Temple and Schur bounds for Fe₄ as a sulfide-bridged cubane

All 4 sites are Fe²⁺ (s = 2). H = Σ J Sᵢ·Sⱼ over 6 bonds (model values, cm⁻¹):
J = 55 on 2–4
J = 50 on 1–3, 1–4, 2–3
J = 45 on 1–2, 3–4
Bound E(S), the lowest energy of total spin S, and find the ground state's spin.

Bounds are rounded outwards (lower ones down, upper ones up), and the squared elements w and the terms of Schur's sum are rounded up. Errors and differences come from the printed numbers.

With S(…) summing spins, H is H₀ = 45 S₁·S₂ + 45 S₃·S₄ + 50 S(1,2)·S(3,4) plus V = 5 S₂·S₄. If S(1,2) and S(3,4) have spins a and b, H₀ has Kambe's levels ε = −2.5 a(a+1) − 2.5 b(b+1) + 25 S(S+1) − 540. Also 5 S₂·S₄ ≥ −5×2×(2 + 1) = −30.

By Weyl, a sector's nth level is at least its nth ε − 30; ρ is this bound for n = 2. Its first Kambe state has ⟨H⟩ = η ≥ E, where each bond of V adds J × projection factors × the dot product of the groups it joins. V's squared elements w to other states follow from 6j symbols, and only nonzero ones are listed. Temple gives E ≥ η − Σw/(ρ − η) if η < ρ. The Schur complement gives E ≥ L if L < ρ and Σ w/(ε − 30 − L) ≤ η − L.

S = 0, 5 multiplets: (a, b) = (4, 4) at ε = −640, (3, 3) at −600, (2, 2) at −570, (1, 1) at −550, …
  η = −640 + 5×(1/2)×(1/2)×(−20) = −665, and ρ = −630.
  To (3, 3) at −600: w = 5²×9/7 < 32.15
  Temple: E ≥ −665 − 32.15/35 ≥ −665.919.
  Schur: L = −665.896 works, as 32.15/35.896 ≤ 0.8957 ≤ 0.896.

S = 1, 12 multiplets: (a, b) = (4, 4) at ε = −590, (3, 4) at −570, (4, 3) at −570, (3, 3) at −550, …
  η = −590 + 5×(1/2)×(1/2)×(−19) = −613.75, and ρ = −600.
  To (3, 4) at −570: w = 5²×5/16 = 7.8125
  To (4, 3) at −570: w = 5²×5/16 = 7.8125
  To (3, 3) at −550: w = 5²×135/112 < 30.14
  Temple: E ≥ −613.75 − 45.765/13.75 ≥ −617.079.
  Schur: L = −615.599 works, as 7.8125/15.599 + 7.8125/15.599 + 30.14/35.599 ≤ 0.5009 + 0.5009 + 0.8467 = 1.8485 ≤ 1.849.

Diagonalization certifies −665.64987 ≤ E(0) ≤ −665.64986. Errors from that upper end, relative to η − E ≈ −665 + 665.64986 = 0.64986, with Schur and Ritz keeping the lowest Kambe states exactly:
  Weyl: ≥ −670 (669%)
  Temple: ≥ −665.919 (41%)
  1 state: ≥ −665.896 (38%), ≤ −665 (100%)
  2 states: ≥ −665.6548 (0.76%), ≤ −665.634 (2.4%)
  3 states: ≥ −665.64996 (0.015%), ≤ −665.64957 (0.045%)
Second-order perturbation theory, −665 − 32.15/40 ≈ −665.804, is too low by 24% of η − E.

For other spins Weyl gives E(2) ≥ −520 from (4, 4), E(3) ≥ −370 from (4, 4), E(4) ≥ −170 from (4, 4), and no less for the rest. So S = 0 is lowest, by between −615.599 + 665.64986 = 50.05086 and −613.75 + 665.64987 = 51.89987 cm⁻¹.